OHe⁹⁺ at a bond length of 0.8, 3pσ state: a lower bound for an excited state, by cutting at its nodes

An electron moves around two fixed nuclei on the z axis: A, of charge 8, at z = −0.4, and B, of charge 2, at z = 0.4. Its distances are a from A and b from B. In atomic units, without the constant Coulomb energy between A and B,
  H = −∇²/2 + V, with V = −8/a − 2/b.
Use the prolate spheroidal coordinates λ = 5(a + b)/4 and μ = 5(a − b)/4, and let p = λ² − μ², so that λ ≥ 1, −1 ≤ μ ≤ 1 and V = 15μ/p − 25λ/p. The eigenfunctions with angular momentum 0 about the axis can be taken to be a function of λ times a function of μ. E is the energy of the one with one node in λ and one node in μ, named here by its united-atom limit. Numerically, E ≈ −5.37565 (computed). The task is to prove E ≥ −5.38 without a basis set.

On functions of λ and μ, 0.32p(H + 5.38) acts as the sum of
  L = −(λ² − 1)∂²/∂λ² − 2λ∂/∂λ + 1.7216λ² − 8λ and
  M = −(1 − μ²)∂²/∂μ² + 2μ∂/∂μ + 4.8μ − 1.7216μ².
Let F be L's eigenvalue with one node, and G be M's with one node. If −5.38 is replaced by a higher energy, F + G falls, because p > 0, and it vanishes at E. So the claim is that F + G ≥ 0. Numerically F ≈ −2.05995 and G ≈ 2.06718, so the two lower bounds can afford to lose 0.00723 between them.

To bound an eigenvalue with n nodes, cut the range at any n points. Vanishing there is n conditions, so by the min–max principle the eigenvalue is at least the lowest of the pieces' own lowest eigenvalues, for functions that vanish at the cuts. Nothing is lost if the cuts are at the true nodes. By Barta's inequality, a piece's lowest eigenvalue is at least the infimum of w = Lφ/φ, or Mφ/φ, for any smooth φ that is positive inside it. Take φ to be exp(−S) times a factor that vanishes at the cuts, with separate coefficients in S on each piece. Each round works on one variable, and first tries moving its cuts, if any are free to move. If there are none, or that wins back too little of the loss, it adds a term instead. The terms to try are drawn at random from a short list, with some constants sized from the computed mean of λ on its outermost piece. They are judged by the total over the pieces, since moving the cuts can share out a gain. Optimized values are only computed. The losses come from the printed numbers, as does the final percentage, which is rounded up.

A hydrogen-like 3p orbital with this energy has its radial node at r ≈ 0.610. At that distance from the axis in the midplane, λ = √(1 + 6.25r²), so first cut at λ = 1.8.
On 1 ≤ λ ≤ 1.8, with φ = (1.8 − λ) exp(−αλ),
  w = −α²(λ² − 1) + (2α − 8)λ + 1.7216λ² − 2α(λ² − 1)/(1.8 − λ) + 2λ/(1.8 − λ).
The best choice is α ≈ 0.643, for which inf w ≈ −2.71.
On λ ≥ 1.8, with φ = (λ − 1.8) exp(−αλ),
  w = −α²(λ² − 1) + (2α − 8)λ + 1.7216λ² + 2α(λ² − 1)/(λ − 1.8) − 2λ/(λ − 1.8).
The best choice is α ≈ 1.03, for which inf w ≈ −2.16.

First cut μ at the node of the united atom's spherical harmonic, μ = 0.
On −1 ≤ μ ≤ 0, with φ = −μ exp(−αμ),
  w = 2α(1 − μ²)/μ + 2 − α²(1 − μ²) + (4.8 − 2α)μ − 1.7216μ².
The best choice is α ≈ 0.000, for which inf w ≈ −4.5.
On 0 ≤ μ ≤ 1, with φ = μ exp(−αμ),
  w = 2α(1 − μ²)/μ + 2 − α²(1 − μ²) + (4.8 − 2α)μ − 1.7216μ².
The best choice is α ≈ 0.298, for which inf w ≈ 4.5.

Round 1. The bounds lose 0.65 on F and 6.6 on G, so work on G. The lowest piece is −1 ≤ μ ≤ 0. A piece's level rises as it shrinks, so adjust the cut numerically, towards equal bounds. Rounded, the new cut is at μ = −0.667, and inf w on the pieces is 1.888 and 1.875.

Round 2. The bounds lose 0.65 on F and 0.19 on G, so work on F. The lowest piece is 1 ≤ λ ≤ 1.8. A piece's level rises as it shrinks, so adjust the cut numerically, towards equal bounds. Rounded, the new cut is at λ = 1.75, and inf w on the pieces is −2.41 and −2.47.

Round 3. The bounds lose 0.41 on F and 0.19 on G, so work on F. An attempt to move the cut gains little. The piece whose bound is furthest below its own computed level is λ ≥ 1.75, where the best S is about 1.03λ, for which w is 12.80, −1.40, −2.46, 2.21 and 33.86 at λ = 1.8, 2.3, 3.3, 5.7 and 10.4. Try another term in S:
  term | inf w on each piece
  ln(1 + λ) | −2.287, −1.867
  1/λ | −2.303, −2.029
  ln(λ) | −2.291, −1.819
  ln(5 + λ) | −2.301, −2.158
  λ³ | −2.326, −2.468
On the unbounded piece, λ² or λ³ would send w to −∞, so neither is ever used there, and the last entry in such a row is just the old bound.
Keep ln(λ), which has the highest total, so that S = αλ + β ln(λ).

Round 4. The bounds lose 0.23 on F and 0.19 on G, so work on F. The lowest piece is 1 ≤ λ ≤ 1.75. A piece's level rises as it shrinks, so adjust the cut numerically, towards equal bounds. Rounded, the new cut is at λ = 1.72, and inf w on the pieces is −2.107 and −2.101.

Round 5. The bounds lose 0.047 on F and 0.19 on G, so work on G. An attempt to move the cut gains little. The piece whose bound is furthest below its own computed level is −0.667 ≤ μ ≤ 1, where the best S is about 1.202μ, for which w is 2.07, 2.15, 2.15, 2.09 and 1.93 at μ = −0.6, −0.2, 0.2, 0.5 and 0.9. Try another term in S:
  term | inf w on each piece
  1/(2 − μ) | 1.926, 2.079
  ln(2 − μ) | 1.925, 2.091
  1/(2 + μ) | 1.922, 2.026
  μ² | 1.925, 2.067
  μ⁴ | 1.922, 2.030
Keep ln(2 − μ), which has the highest total, so that S = αμ + β ln(2 − μ).

Round 6. The bounds lose 0.047 on F and 0.14 on G, so work on G. The lowest piece is −1 ≤ μ ≤ −0.667. A piece's level rises as it shrinks, so adjust the cut numerically, towards equal bounds. Rounded, the new cut is at μ = −0.6725, and inf w on the pieces is 2.0620 and 2.0612.

Round 7. The bounds lose 0.047 on F and 0.0060 on G, so work on F. An attempt to move the cut gains little. The piece whose bound is furthest below its own computed level is λ ≥ 1.72, where the best S is about 1.23525λ − 0.614 ln(λ), for which w is −1.898, −1.970, −2.094, −1.347 and 6.475 at λ = 1.8, 2.3, 3.2, 5.6 and 10.4. Try another term in S:
  term | inf w on each piece
  λ² | −2.100, −2.101
  ln(1 + λ) | −2.099, −2.016
  1/(1 + λ) | −2.099, −2.063
Keep ln(1 + λ), which has the highest total, so that S = αλ + β ln(λ) + γ ln(1 + λ).

Round 8. The bounds lose 0.039 on F and 0.0060 on G, so work on F. The lowest piece is 1 ≤ λ ≤ 1.72. A piece's level rises as it shrinks, so adjust the cut numerically, towards equal bounds. Rounded, the new cut is at λ = 1.7144, and inf w on the pieces is −2.06261 and −2.06219.

Round 9. The bounds lose 0.0027 on F and 0.0060 on G, so work on G. An attempt to move the cut gains little. The piece whose bound is furthest below its own computed level is −0.6725 ≤ μ ≤ 1, where the best S is about 1.32057μ + 0.248 ln(2 − μ), for which w is 2.0654, 2.0661, 2.0628, 2.0616 and 2.0968 at μ = −0.6, −0.2, 0.2, 0.5 and 0.9. Try another term in S:
  term | inf w on each piece
  1/(2 + μ) | 2.0620, 2.0645
  μ² | 2.0620, 2.0661
  μ³ | 2.0620, 2.0645
Keep μ², which has the highest total, so that S = αμ + β ln(2 − μ) + γμ².

Round 10. The bounds lose 0.0027 on F and 0.0052 on G, so work on G. The lowest piece is −1 ≤ μ ≤ −0.6725. A piece's level rises as it shrinks, so adjust the cut numerically, towards equal bounds. Rounded, the new cut is at μ = −0.67264, and inf w on the pieces is 2.06550 and 2.06544.

The bounds are now about −2.06261 and 2.06544, whose sum is safely positive. So it is enough to prove F ≥ −2.064 and G ≥ 2.064. On each piece, try subsets of the terms, and keep the fewest that leave room for rounding. Round their coefficients one at a time, optimizing the rest again. With these rounded coefficients, each piece's inequality is one for a polynomial on an interval, and is proved by Bernstein subdivision:
  1 ≤ λ ≤ 1.7144: φ = (1.7144 − λ) exp(−S) with S = 1.333λ − 0.075 ln(λ) − 1.1 ln(1 + λ) gives w ≥ −2.064
  λ ≥ 1.7144: φ = (λ − 1.7144) exp(−S) with S = 1.31209λ − 0.159 ln(λ) − 0.91 ln(1 + λ) gives w ≥ −2.064
  −1 ≤ μ ≤ −0.67264: φ = (−0.67264 − μ) exp(−S) with S = 1.3219μ + 0.25 ln(2 − μ) gives w ≥ 2.064
  −0.67264 ≤ μ ≤ 1: φ = (0.67264 + μ) exp(−S) with S = 1.283μ + 0.17 ln(2 − μ) − 0.009μ² gives w ≥ 2.064
Hence F + G ≥ 0, and E ≥ −5.38, which is within 0.081% of the computed E.